Exactly solvable pieces for the SU(4) Heisenberg model on the frustrated bilayer anisotropic triangular lattice, J = (1, 1/2, 1, 1, 3/4)

SU(4) spins, each with four colours, sit on the infinite frustrated bilayer anisotropic triangular lattice. Its 2D cell has two sites (A1, A2), and A1(0,1) is A1 shifted by (0,1) cells. Each cell's 13 bonds form five symmetry classes:
class 1, J₁ = 1: A1–A1(0,1), A1–A1(1,−1), A2–A2(0,1), A2–A2(1,−1) (in a layer, making separate nets)
class 2, J₂ = 1/2: A1–A1(1,0), A2–A2(1,0) (in a layer, making chains)
class 3, J₃ = 1: A1–A2 (rungs, making dimers)
class 4, J₄ = 1: A1–A2(0,1), A1–A2(0,−1), A1–A2(1,−1), A1–A2(−1,1) (diagonals between the layers, making separate nets)
class 5, J₅ = 3/4: A1–A2(1,0), A1–A2(−1,0) (diagonals between the layers, making chains)
H = Σ J Pᵢⱼ counts each bond once, and Pᵢⱼ swaps two sites' colours. Bound the ground-state energy per site, e.

Decimal bounds are rounded outwards (lower ones down, upper ones up). Gaps and percentages come from the printed numbers.

Let pₖ be the mean of ⟨P⟩ over class k. The classes have 2, 1, 1/2, 2 and 1 bonds per site, so e = 2p₁ + (1/2)p₂ + (1/2)p₃ + 2p₄ + (3/4)p₅. An operator inequality on a small piece, averaged over its symmetry copies, constrains p₁, p₂, p₃, p₄ and p₅ in any state. Minimizing e under such constraints gives a lower bound. A piece's sites are numbered as listed. The sum C of all swaps within a set equals Σ (column − row) over the boxes of its Young diagram, which has at most four rows, and subsets' diagrams combine by the Littlewood–Richardson rule. Diagrams are given by row lengths, in the order of the C terms.

Single bonds allow −1 ≤ p₁, p₂, p₃, p₄, p₅ ≤ 1, so e ≥ −23/4, with the optimum p = (−1, −1, −1, −1, −1).

Stars.
(a) On the eleven-arm star {A1, A2, A1(1,0), A1(−1,0), A1(0,1), A1(0,−1), A2(0,1), A2(0,−1), A1(1,−1), A1(−1,1), A2(1,−1), A2(−1,1)}, P₁₂+P₁₃+P₁₄+P₁₅+P₁₆+P₁₇+P₁₈+P₁₉+P₁,₁₀+P₁,₁₁+P₁,₁₂ = C(1…12) − C(2…12) has minimum −3, at [4,4,3,1] [4,4,3] (C = 2, 5), [5,3,3,1] [5,3,3] (C = 4, 7), [5,4,2,1] [5,4,2] (C = 6, 9) and others, and next −2. Its four class-1, two class-2, one class-3 and four class-4 bonds give 4p₁ + 2p₂ + p₃ + 4p₄ ≥ −3, which the last optimum's −11 violates.
(b) The eleven-arm star {A1, A2, A1(0,1), A1(0,−1), A2(1,0), A2(−1,0), A2(0,1), A2(0,−1), A1(1,−1), A1(−1,1), A2(1,−1), A2(−1,1)} has the levels of (a). Its four class-1, one class-3, four class-4 and two class-5 bonds give 4p₁ + p₃ + 4p₄ + 2p₅ ≥ −3, which the last optimum's −11 violates.
(c) On the 13-arm star {A1, A2, A1(1,0), A1(−1,0), A1(0,1), A1(0,−1), A2(1,0), A2(−1,0), A2(0,1), A2(0,−1), A1(1,−1), A1(−1,1), A2(1,−1), A2(−1,1)}, the sum of the 13 swaps = C(1…14) − C(2…14) has minimum −3, at [5,4,4,1] [5,4,4] (C = 7, 10), [5,5,3,1] [5,5,3] (C = 9, 12), [6,4,3,1] [6,4,3] (C = 11, 14) and others, and next −2. Its four class-1, two class-2, one class-3, four class-4 and two class-5 bonds give 4p₁ + 2p₂ + p₃ + 4p₄ + 2p₅ ≥ −3, which the last optimum's −13 violates.
By (a), (b) and (c), e = (1/8)(4p₁ + 2p₂ + p₃ + 4p₄) + (1/4)(4p₁ + p₃ + 4p₄ + 2p₅) + (1/8)(4p₁ + 2p₂ + p₃ + 4p₄ + 2p₅) ≥ −3/8 − 3/4 − 3/8 = −3/2, now at p = (0, 0, 0, −3/4, 0).

Simplices.
(d) On the 6-site simplex {A1, A2, A1(1,0), A1(0,1), A2(1,0), A2(0,1)}, the sum of the 15 swaps = C(1…6) has minimum −5, at [2,2,1,1], and next −3, for example at [2³]. Its four class-1, two class-2, three class-3, four class-4 and two class-5 bonds give 4p₁ + 2p₂ + 3p₃ + 4p₄ + 2p₅ ≥ −5, which the last optimum's −3 satisfies.
They gain nothing, as p = (0, 0, 0, −3/4, 0) still satisfies all 12 inequalities kept for these pieces. The others aren't listed here.

Complete multipartite pieces.
(e) On the complete bipartite graph of 2 + 4 sites {A1, A1(1,0), A2, A1(0,1), A2(1,0), A1(1,−1)}, P₁₃+P₁₄+P₁₅+P₁₆+P₂₃+P₂₄+P₂₅+P₂₆ = C(1…6) − C(3…6) − C(1,2) has minimum −4, at [2,2,1,1] [2,2] [1,1] (C = −5, 0, −1), [3,1³] [3,1] [1,1] (C = −3, 2, −1), [2,2,1,1] [2,1,1] [2] (C = −5, −2, 1) and others, and next −3. Its bonds 1–4, 1–6, 2–4, 2–6 (class 1), 1–3, 2–5 (class 3) and 1–5, 2–3 (class 5) give 4p₁ + 2p₃ + 2p₅ ≥ −4, which the last optimum's 0 satisfies.
They gain nothing, as p = (0, 0, 0, −3/4, 0) still satisfies all 101 inequalities kept for these pieces. The others aren't listed here.

Pieces with weighted inner bonds gain nothing, as p = (0, 0, 0, −3/4, 0) still satisfies all 2476 inequalities kept for these pieces, which aren't listed here.

Trial states give upper bounds.
A group of n sites, antisymmetrized in n colours, has P = −1 inside. Between groups of n and m sites with s colours in common, ⟨P⟩ = s/(nm).
Colour {A1, A1(0,−1), A2(0,−1)} with 1,2,3, {A2, A1(0,1), A2(0,1)} with 1,3,4, {A1(1,0), A2(1,0), A1(1,−1)} with 2,3,4 and {A1(1,1), A2(1,1), A2(1,2)} with 1,2,4, and repeat by (2,1) and (2,−2). Then p₁ = (4 × (−1) + 20 × 2/9)/24 = 1/54, p₂ = 2/9, p₃ = (4 × (−1) + 2 × 2/9)/6 = −16/27, p₄ = (4 × (−1) + 20 × 2/9)/24 = 1/54 and p₅ = 2/9, so e ≤ 1/18 < 0.0556.
Colour {A1, A2, A1(0,−1), A2(0,−1)} with 1,2,3,4, and repeat by (1,0) and (1,−2). Then p₁ = (2 × (−1) + 6 × 1/4)/8 = −1/16, p₂ = 1/4, p₃ = −1, p₄ = (2 × (−1) + 6 × 1/4)/8 = −1/16 and p₅ = 1/4, so e ≤ −7/16 = −0.4375.
Random colours have e = 23/16, and the second state gains 15/8 on that.

Each row keeps the pieces above it, except in the last column. Gaps run from the exact fractions above to the −7/16 of the second state, relative to that gain.
pieces added | inequalities kept for these pieces (the strongest for each left side) | e ≥ | gap | e ≥ from these and single bonds
single bonds | 10 | −5.7500 | 283% | −5.7500
stars | 58 | −1.5000 | 57% | −1.5000
simplices | 12 | −1.5000 | 57% | −3.7500
complete multipartite pieces | 101 | −1.5000 | 57% | −2.0000
pieces with weighted inner bonds | 2476 | −1.5000 | 57% | −2.2500
The last column also rests on:
  2p₃ + 4p₄ + 2p₅ ≥ −4, from equal weights on the complete bipartite graph of 2 + 4 sites {A1, A1(1,0), A2, A2(1,0), A2(0,1), A2(1,−1)}
  6p₁ + 2p₂ + 2p₃ + 6p₄ + 2p₅ ≥ −6, from equal weights on the complete multipartite graph of 1 + 1 + 1 + 1 + 3 sites {A1(0,−1), A2(0,−1), A1(1,−1), A2(1,−1), A1, A2, A1(1,−2)}
  8p₁ + 8p₄ ≥ −6, from equal weights on the complete bipartite graph of 2 + 8 sites {A1, A2, A1(0,1), A1(0,−1), A2(0,1), A2(0,−1), A1(1,−1), A1(−1,1), A2(1,−1), A2(−1,1)}
  8p₁ + 4p₂ + 8p₄ + 4p₅ ≥ −6, from equal weights on the complete bipartite graph of 2 + 12 sites {A1, A2, A1(1,0), A1(−1,0), A1(0,1), A1(0,−1), A2(1,0), A2(−1,0), A2(0,1), A2(0,−1), A1(1,−1), A1(−1,1), A2(1,−1), A2(−1,1)}
  18p₁ − 2p₂ − 2p₃ + 18p₄ − 2p₅ ≥ −18, from weights 3 (1–4, 1–5, 1–6, 1–7, 2–4, 2–5, 2–6, 2–7, 3–4, 3–5, 3–6, 3–7) and −2 (1–2, 1–3, 2–3) on the 7-site piece {A1, A2, A1(1,0), A1(0,1), A2(0,1), A1(1,−1), A2(1,−1)}
  8p₁ + 4p₂ + 4p₃ + 8p₄ + 4p₅ ≥ −8, from weights 2 (5–6, 5–7, 5–8, 6–7, 6–8, 7–8) and 1 (1–5, 1–6, 1–7, 1–8, 2–5, 2–6, 2–7, 2–8, 3–5, 3–6, 3–7, 3–8, 4–5, 4–6, 4–7, 4–8) on the 8-site piece {A1(0,1), A2(0,1), A1(1,−1), A2(1,−1), A1, A2, A1(1,0), A2(1,0)}
  for simplices, e = p₁ + (1/4)(−p₃) + p₄ + (1/4)p₅ + (1/4)(4p₁ + 2p₂ + 3p₃ + 4p₄ + 2p₅) ≥ −1 − 1/4 − 1 − 1/4 − 5/4 = −15/4
  for complete multipartite pieces, e = (1/16)(4p₁ + 2p₃ + 2p₅) + (1/16)(2p₃ + 4p₄ + 2p₅) + (1/8)(6p₁ + 2p₂ + 2p₃ + 6p₄ + 2p₅) + (1/16)(8p₁ + 8p₄) + (1/16)(8p₁ + 4p₂ + 8p₄ + 4p₅) ≥ −1/4 − 1/4 − 3/4 − 3/8 − 3/8 = −2
  for pieces with weighted inner bonds, e = (1/4)p₅ + (1/22)(18p₁ − 2p₂ − 2p₃ + 18p₄ − 2p₅) + (13/88)(8p₁ + 4p₂ + 4p₃ + 8p₄ + 4p₅) ≥ −1/4 − 9/11 − 13/11 = −9/4
Of the inequalities kept in all rows together, 2636 aren't printed above, as no bound in the table needs them.

So −1.5000 ≤ e ≤ −0.4375. The second state leaves slack 2 in (a), 2 in (b) and 5/2 in (c). Multiplied by 1/8, 1/4 and 1/8, that is 24%, 47% and 29% of the gap of 17/16.

With unweighted pieces alone, the bound depends on the number of colours as follows:
colours | inequalities that decide | e ≥
2 | 4p₁ + 4p₄ ≥ −1 (eight-arm star); p₁ + p₄ + p₅ ≥ 0 (triangle); 6p₁ + 2p₂ + 2p₃ + 6p₄ + 2p₅ ≥ 3 (complete multipartite graph of 1 + 1 + 1 + 1 + 3 sites) | 11/16
3 | 4p₁ + 2p₂ + p₃ + 4p₄ ≥ −2 (eleven-arm star); 4p₁ + p₃ + 4p₄ + 2p₅ ≥ −2 (eleven-arm star); 4p₁ + 2p₂ + p₃ + 4p₄ + 2p₅ ≥ −2 (13-arm star) | −1
4 | 4p₁ + 2p₂ + p₃ + 4p₄ ≥ −3 (eleven-arm star); 4p₁ + p₃ + 4p₄ + 2p₅ ≥ −3 (eleven-arm star); 4p₁ + 2p₂ + p₃ + 4p₄ + 2p₅ ≥ −3 (13-arm star) | −3/2
5 | 4p₁ + 2p₂ + p₃ + 4p₄ ≥ −4 (eleven-arm star); 4p₁ + p₃ + 4p₄ + 2p₅ ≥ −4 (eleven-arm star); 4p₁ + 2p₂ + p₃ + 4p₄ + 2p₅ ≥ −4 (13-arm star) | −2
6 | 4p₁ + 2p₂ + p₃ + 4p₄ ≥ −5 (eleven-arm star); 4p₁ + p₃ + 4p₄ + 2p₅ ≥ −5 (eleven-arm star); 4p₁ + 2p₂ + p₃ + 4p₄ + 2p₅ ≥ −5 (13-arm star) | −5/2
8 | 4p₁ + 2p₂ + p₃ + 4p₄ ≥ −7 (eleven-arm star); 4p₁ + p₃ + 4p₄ + 2p₅ ≥ −7 (eleven-arm star); 4p₁ + 2p₂ + p₃ + 4p₄ + 2p₅ ≥ −7 (13-arm star) | −7/2